A lower bound worked in full for PPO with O–P1–P2 at 90°, (4e, 3o)

The model geometry is linear, with these bond lengths in Å: P1–O 1.48; P1–P2 1.88. From there the angle O–P1–P2 is set to 90°. H is the Coulomb Hamiltonian of 4 electrons in the 3 natural orbitals of a ¹A′ CASSCF/def2-SVP solution, with 17 inner orbitals (15 a′, 2 a″) kept full.

Orbitals (Cs labels; main atomic weights):
1 (a″): π(P1–P2); P2 3p 73%, P1 3p 25%
2 (a″): mixed π; O 2p 81%, P1 3p 10%
3 (a″): π*(P1–O, P1–P2); P1 3p 50%, O 2p 16%, non-valence 22%

With E_pq = Σ_σ a†_pσ a_qσ, and leaving out the constant energy of the nuclei and inner orbitals, H = Σ h_pq E_pq + ½ Σ (pq|rs)(E_pq E_rs − δ_qr E_ps). The integrals below, rounded to whole millihartrees (mEh), define this finite model, whose lower bounds say nothing about the continuum. Those not related to them by permutation symmetry are zero.
h₁₁ = −1280, h₂₂ = −1588, h₃₃ = −985, h₁₂ = −120, h₁₃ = −39, h₂₃ = 171
(11|11) = 377, (22|22) = 613, (33|33) = 469, (11|22) = 254, (11|33) = 281, (22|33) = 506
(12|12) = 21, (13|13) = 39, (23|23) = 152
(11|12) = −22, (11|13) = −20, (11|23) = 26, (12|13) = 24, (12|22) = 54, (12|23) = −18, (12|33) = 41, (13|22) = 22, (13|23) = 9, (13|33) = 29, (22|23) = −189, (23|33) = −123

Enclose its lowest singlet energy E by a trial state and a certificate short enough to check.

Energy bounds are rounded outwards (lower ones down, upper ones up), and floors on eigenvalues are rounded down. Gaps come from the printed energies.

The determinant Φ with occupations |220⟩ has E₀ = 2h₁₁ + 2h₂₂ + (11|11) + (22|22) + 4(11|22) − 2(12|12) = −3772. These orthogonal functions have its spin:
E₃₂²Φ/2, with coupling to Φ (23|23) = 152, lies −2h₂₂ + 2h₃₃ − (22|22) + (33|33) − 4(11|22) + 4(11|33) + 2(12|12) − 2(13|13) = 1134 above it
E₃₁²Φ/2, with coupling to Φ (13|13) = 39, lies −2h₁₁ + 2h₃₃ − (11|11) + (33|33) − 4(11|22) + 4(22|33) + 2(12|12) − 2(23|23) = 1428 above it
On Φ and these, H − E₀ has the lower triangle [0; 152, 1134; 39, 21, 1428]. The coefficients 1, −0.13, −0.03 give E ≤ −3772 − 21.2464/1.0178 ≤ −3792.87. Full CI, which is numerically exact, gives E ≤ −3792.914, so the correlation energy E₀ − E is 20.914 mEh.

On 4 electrons, H is a sum over pairs of K = (h + h′)/3 + v, where h and h′ act on the pair's two electrons and v is their repulsion. A singlet has on average 3 singlet and 3 triplet pairs. Each costs at least K's lowest eigenvalue for its spin (the D condition). The normalized pair 11 has 2×(−1280)/3 + 377 = −476.3, and 12 has (−1280 − 1588)/3 + 254 ± 21. Here are K's blocks, as rounded lower triangles, each with a floor on its eigenvalues that was proved by exact elimination.
Singlet 11, 12, 13, 22, 23, 33: [−476.3; −87.7, −681.0; −46.7, 107.0, −435.0; 21.0, 19.8, −25.5, −445.7; 33.9, −9.0, 10.0, −186.7, −199.7; 39.0, 12.7, 22.6, 152.0, −93.3, −187.7] ≥ −742.6
Triplet 12, 13, 23: [−723.0; 59.0, −513.0; −27.0, −8.0, −503.7] ≥ −740.9
So E ≥ −3×742.6 − 3×740.9 = −4450.5, a gap of 3144% of the correlation energy.

Holes give the Q condition. The full shell has the Fock elements F₁₁ = −1280 + 377 + 2×254 − 21 + 2×281 − 39 = 107, F₂₂ = −1588 + 613 + 2×254 − 21 + 2×506 − 152 = 372, F₃₃ = −985 + 469 + 2×281 − 39 + 2×506 − 152 = 867, F₁₂ = −15, F₁₃ = 32 and F₂₃ = −113, and the energy tr(h + F) = −2507. Its 2 holes have −F for h and the same repulsion, and form one singlet pair.
Singlet 11, 12, 13, 22, 23, 33: [163.00; −9.90, −204.00; −73.54, 163.00, −654.00; 21.00, 97.58, −25.46, −131.00; 33.94, −28.00, 65.00, −107.48, −581.00; 39.00, 12.73, −4.24, 152.00, −14.14, −1265.00] ≥ −1285.92
So E ≥ −2507 − 1285.92 = −3792.92, which is exact but for rounding, since any state of one pair is allowed.